Hydrogen in a spherical cavity with a Robin wall: local-energy bounds

In atomic units, H = −½∇² − 1/r acts in the 3D continuum region r < 1, with ∂ψ/∂r = ½ψ at r = 1. Bound E, the lowest level with ℓ = 0, from both sides. Levels are counted within that sector.

Bounds are rounded outwards (lower ones down, upper ones up). Gaps come from the printed numbers.

Put r = x and write the radial function as f(x). On 0 < x < 1,
  Hf = [−x f″ − 2f′ − 2f]/(2x).
The boundary condition is f′(1) = ½f(1). If f > 0 inside, E lies between the extremes of the local energy e = Hf/f (Barta). For e to stay finite, f needs f′(0) = −f(0) (the cusp).

Degree 2 allows:
  f = 3 − 3x + 2x²,
  f′ = −3 + 4x,
  f″ = 4,
  2x·Hf = −6x − 4x²,
  e = (−3 − 2x)/(3 − 3x + 2x²).
Expand both polynomials in x^j(1 − x)^(2 − j):
j | numerator | denominator | ratio
0 | −3 | 3 | −1.00
1 | −8 | 3 | −2.67
2 | −5 | 2 | −2.50
The denominators are positive, so f has no other zero and e is a weighted mean of the ratios. Rows 1 and 0 prove −2.67 ≤ E ≤ −1.00.

Degree 7 does better:
  f = 357 − 357x + 393x² − 202x³ + 109x⁴ − 35x⁵ + 10x⁶ − x⁷,
  f′ = −357 + 786x − 606x² + 436x³ − 175x⁴ + 60x⁵ − 7x⁶,
  f″ = 786 − 1212x + 1308x² − 700x³ + 300x⁴ − 42x⁵,
  2x·Hf = −1644x + 1638x² − 1776x³ + 832x⁴ − 350x⁵ + 36x⁶ + 2x⁷,
  e = (−822 + 819x − 888x² + 416x³ − 175x⁴ + 18x⁵ + x⁶)/(357 − 357x + 393x² − 202x³ + 109x⁴ − 35x⁵ + 10x⁶ − x⁷).
Expand both polynomials in x^j(1 − x)^(7 − j):
j | numerator | denominator | ratio
0 | −822 | 357 | −2.30252
1 | −4935 | 2142 | −2.30392
2 | −13236 | 5748 | −2.30271
3 | −20509 | 8903 | −2.30361
4 | −19781 | 8586 | −2.30387
5 | −11868 | 5152 | −2.30357
6 | −4104 | 1781 | −2.30432
7 | −631 | 274 | −2.30292
Rows 6 and 0, rounded outwards, prove −2.30433 ≤ E ≤ −2.30252. Subdivision sharpens that to −2.30376 ≤ E ≤ −2.30252, with e least near x = 0.74.

The next level in the sector is Δ ≈ 8.94 higher. Polynomials fitted to flatten e about a numerical solution's energy, checked exactly, give:
degree | lower | upper | gap/Δ | seconds
4 | −2.328 | −2.278 | 0.0056 | 0.007
6 | −2.30377 | −2.30327 | 5.6e-5 | 0.01
8 | −2.3035226 | −2.3035198 | 3.1e-7 | 0.02

At E ≈ −2.3035 the eigenfunction's series begins 1 − x + 1.10x² − 0.567x³ + 0.310x⁴ − 0.108x⁵, and f/357 begins 1 − x + 1.10x² − 0.566x³ + 0.305x⁴ − 0.0980x⁵. The printed f of degree 7 has ⟨r⟩ ≈ 0.7490, against 0.7490 for the eigenfunction (both uncertified). Its bounds are 1.4e-4 Δ apart, while its mean energy agrees with E to 1e-8 Δ.

The sector's lowest level of H + g/r is concave in g, with slope ⟨1/r⟩. Local-energy bounds put it above −2.1510 at g = 0.1, above −2.4577 at g = −0.1 and below −2.3035 at g = 0. The two chords give 1.525 ≤ ⟨1/r⟩ ≤ 1.542.